Lowest level of a dodecomino with free, hard and attractive walls

· · A B ·
· C D E F
G H I J ·
K L · · ·

In the union of these 12 unit squares, a particle has the energy ∫|∇ψ|² + ∮αψ², so that ∂ψ/∂n + αψ = 0 on the boundary. Here α = −1 along the left of GK; α = ∞ (hard, ψ = 0) along the bottom of KL and the top of C; and α = 0 (free, or Neumann) on every other wall. Bound the lowest eigenvalue λ, in the continuum, and decide its sign. Where is the coarse lower bound's slack?

Bounds are rounded outwards (lower ones down, upper ones up). Gaps come from the printed numbers.

Along a straight run of squares, the energy per unit probability is at least the lowest level of an interval with the same length and end coefficients.

direction | runs | length | α at the ends | level ≥
along x | AB | 2 | 0, 0 | 0
along x | CDEF | 4 | 0, 0 | 0
along x | GHIJ | 4 | −1, 0 | −1.002
along x | KL | 2 | −1, 0 | −1.067
along y | ADI, BEJ | 3 | 0, 0 | 0
along y | CHL | 3 | ∞, ∞ | 1.096
along y | F | 1 | 0, 0 | 0
along y | GK | 2 | 0, ∞ | 0.616

No square's two runs are cheaper than I's, so slicing gives λ ≥ −1.002.

From above, try a piecewise bilinear ψ with these corner values:

 ·  ·  0  0  1  ·
 ·  0  0  1  1  1
20  5  2  1  1  1
14  5  2  1  1  ·
 0  0  0  ·  ·  ·

Summed over A to L, ∫|∇ψ|² = (4 + 4 + 96 + 10 + 0 + 0 + 954 + 54 + 6 + 0 + 744 + 96)/6 = 328 and ∫ψ² = (4 + 22 + 156 + 40 + 36 + 36 + 4824 + 468 + 84 + 36 + 1164 + 156)/36 = 1171/6. The integral of ψ² is 1072/3 where α = −1. So λ ≤ −176/1171 ≤ −0.1502.

Hersch's method gives each shared edge its own number p, and adds p∫ψ² over that edge to the energy on one side and −p∫ψ² on the other, which changes nothing in total. Each square then separates into intervals with these Robin coefficients at their ends (α at walls), and λ is at least the lowest square's level. The table gives each interval's two coefficients and its ground state, with rounded constants and coordinates measured within the square, and adds up the exact levels, each rounded down.

square | x ends: ground state | y ends: ground state | level ≥
A | (0, 0.18): cos(0.412x) | (−0.42, 0): cosh(0.697(1−y)) | 0.169 − 0.486 = −0.317
B | (−0.18, 0): cosh(0.437(1−x)) | (−0.11, 0): cosh(0.338(1−y)) | −0.192 − 0.115 = −0.307
C | (0, 0.43): cos(0.612x) | (−1.22, ∞): sinh(0.831(1−y)) | 0.374 − 0.690 = −0.316
D | (−0.43, 0.34): cosh(0.493(1−x) + 0.85) | (−0.34, 0.42): sinh(0.247(1−y) + 0.68) | −0.244 − 0.062 = −0.306
E | (−0.34, 0.28): cosh(0.398(1−x) + 0.87) | (−0.23, 0.11): cosh(0.389(1−y) + 0.29) | −0.159 − 0.152 = −0.311
F | (−0.28, 0): cosh(0.555(1−x)) | (0, 0): 1 | −0.309
G | (−1, 1.29): sinh(0.957(1−x) + 0.96) | (0.76, 0): cos(0.775(1−y)) | −0.917 + 0.601 = −0.316
H | (−1.29, 0.7): cosh(1.35(1−x) + 0.58) | (0.6, 1.22): cos(1.23y − 0.45) | −1.813 + 1.520 = −0.293
I | (−0.7, 0.45): cosh(0.784(1−x) + 0.65) | (0, 0.34): cos(0.552y) | −0.615 + 0.304 = −0.311
J | (−0.45, 0): cosh(0.725(1−x)) | (0, 0.23): cos(0.462y) | −0.527 + 0.213 = −0.314
K | (−1, 0.99): cosh(1.00(1−x) + 2.6) | (∞, −0.76): sin(0.828y) | −1.004 + 0.686 = −0.318
L | (−0.99, 0): cosh(1.19(1−x)) | (∞, −0.6): sin(1.05y) | −1.420 + 1.108 = −0.312

Hence λ ≥ −0.318, set by K. Subdividing tightens this. Each row below uses the optimal p on its grid for the lower bound, and Rayleigh–Ritz with piecewise biquadratic functions for the upper one. The best trial state's kinetic energy is 1.77. Graded parts grow as 1:3:5:… from both ends.

parts per side | numbers p | functions | lower | upper | gap/kinetic energy | time
1 | 15 | 59 | −0.314 | −0.281 | 1.9% | 10 ms
2 equal | 78 | 215 | −0.303 | −0.287 | 0.90% | 20 ms
4 graded | 348 | 815 | −0.2949 | −0.2905 | 0.25% | 50 ms
8 graded | 1464 | 3167 | −0.2925 | −0.2911 | 0.079% | 0.2 s
16 graded | 6000 | 12479 | −0.29164 | −0.29123 | 0.023% | 0.9 s

The attraction pulls λ below zero, which the bilinear trial state is the first to prove.

With undivided squares, the best p makes all 12 levels equal, and their Lagrange multipliers act as probabilities. On the best trial state the 12 inequalities have a total slack of −0.29123 − (−0.314) ≈ 0.023. The shares, uncertified, are:

square | multiplier | trial probability | slack
G | 70.1% | 70.1% | 27.2%
K | 16.0% | 16.4% | 0.5%
H | 6.9% | 6.9% | 21.6%
L | 2.5% | 2.3% | 2.9%
C | 1.2% | 1.5% | 34.9%
I | 1.1% | 1.2% | 0.6%
D | 0.7% | 0.5% | 9.6%
A | 0.3% | 0.1% | 2.0%
the other four together | 1.2% | 1.0% | 0.7%